Three electrons in a triple well, in one dimension

Three electrons (ħ = m = 1) move in the continuum on the whole line, in the potential v(x) = −6 exp(−(x + 2)²/0.5625) − 5 exp(−x²/0.5625) − 6 exp(−(x − 2)²/0.5625). They have the softened Coulomb repulsion w(r) = 2/√(r² + 0.0625). E is the lowest doublet, and E′ the lowest quartet.

Bounds, including those on v, orbital energies and Onsager's cost, are rounded outwards (lower ones down, upper ones up). Gaps come from the printed numbers.

Cutting the line at ±6 with Neumann conditions can only lower E, and v ≥ −0.001 outside. With one, two or three electrons out there, their repulsion dropped and the rest bounded as below, the energy is at least −7.654 − 0.001 = −7.655, −4.109 − 2 × 0.001 = −4.111 or −3 × 0.001 = −0.003. So a lower bound for |x| < 6 holds on the whole line, up to −7.655.

Inside the cuts, orbitals 1 to 5 have energies of at least −4.109, −4.079, −3.300, −1.374, −0.856. Dropping w gives E ≥ −2 × 4.109 − 4.079 = −12.297.

Onsager: w is positive definite, so the three electrons with countercharges 0.7, 0.5 and 0.7 at −2, 0 and 2 have energy ≥ 0, self-terms included. In place of their repulsion, v gains 0.7w(|x + 2|) + 0.5w(|x|) + 0.7w(|x − 2|), at a cost of ½(3 + 0.7² + 0.5² + 0.7²)w(0) + 0.7w(2) + 0.49w(4) ≤ 17.860. The new levels inside the cuts give E ≥ 2 × 0.164 + 0.300 − 17.860 = −17.232, worse than dropping w.

A preliminary trial state gives E ≤ −8.84. Bazley's inequality w ≥ P[P(w + c)⁻¹P]⁻¹P − c holds for any projection P and shift c > 0. If P keeps the orbital products with energy under the cutoff −8.84 + 3c, all others stay at or above −8.84, and a finite matrix gives the bound. Projected singly, the pairs in the orbitals (1,1,2), even or odd under exchange, would trade means for harmonic means:
pair | number | ⟨w⟩ | 1/⟨1/(w + 0.02)⟩ − 0.02
(1,1) even | 1 | 2.418 | 0.919
(1,2) odd | 1.5 | 2.488 − 1.940 ≈ 0.548 | 0.522
(1,2) even | 0.5 | 2.488 + 1.940 ≈ 4.428 | 3.210
First order is about −12.297 + 2.418 + 1.5 × 0.548 + 0.5 × 4.428 ≈ −6.843. The cutoff −8.78 keeps 18 doublets and gives −8.917. That matrix's lowest state has the opposite parity to the best trial state, whose main configurations in the first eight orbitals have these uncertified weights.
orbitals | energy | in the best trial state
(1,2,3) | −4.109 − 4.079 − 3.300 = −11.488 | 0.7139
(1,1,2) | −2 × 4.109 − 4.079 = −12.297 | 0.1914
(2,3,3) | −4.079 − 2 × 3.300 = −10.679 | 0.0642
(1,3,4) | −4.109 − 3.300 − 1.374 = −8.783 | 0.0108
(1,2,5) | −4.109 − 4.079 − 0.856 = −9.044 | 0.0085
(2,3,5) | −4.079 − 3.300 − 0.856 = −8.235 | 0.0049
(1,1,4) | −2 × 4.109 − 1.374 = −9.592 | 0.0027
all others | – | 0.0036

Rayleigh–Ritz with walls at ±6 gives upper bounds, and gaps are relative to w's effect, 3.45.
c | cutoff | Neumann states | lower | upper | gap | time
0.02 | −8.78 | 18 | −8.92 | −8.80 | 3.5% | 30 ms
0.5 | −7.34 | 45 | −8.859 | −8.830 | 0.84% | 40 ms
1.5 | −4.34 | 138 | −8.8475 | −8.8430 | 0.13% | 50 ms
3 | 0.16 | 490 | −8.8456 | −8.8441 | 0.043% | 0.15 s
5 | 6.16 | 1272 | −8.84505 | −8.84442 | 0.018% | 0.93 s
At the fixed cutoff 0.16, c = 0.15 gives −8.8470, c = 1.5 gives −8.8461, c = 3 gives −8.8456 and c = 3.3 gives only the omitted states' 0.16 − 3 × 3.3 = −9.74. Altogether −8.84505 ≤ E ≤ −8.84442.

The same method encloses the other state.
state | bound without w (inside the cuts) | main orbitals and weight | lower | upper | minus E
lowest quartet | −11.488 | (1,2,3), 98% | −8.81449 | −8.81421 | [0.02993, 0.03084]

Other repulsions give:
w | E | E′ − E
0.2/√(r² + 0.0625) | [−11.7701, −11.7659] | [0.55449, 0.55873]
0.5/√(r² + 0.0625) | [−11.083, −11.072] | [0.26866, 0.27984]
1/√(r² + 0.0625) | [−10.2323, −10.2268] | [0.09524, 0.10113]
3/√(r² + 0.0625) | [−7.54124, −7.54067] | [0.01289, 0.01395]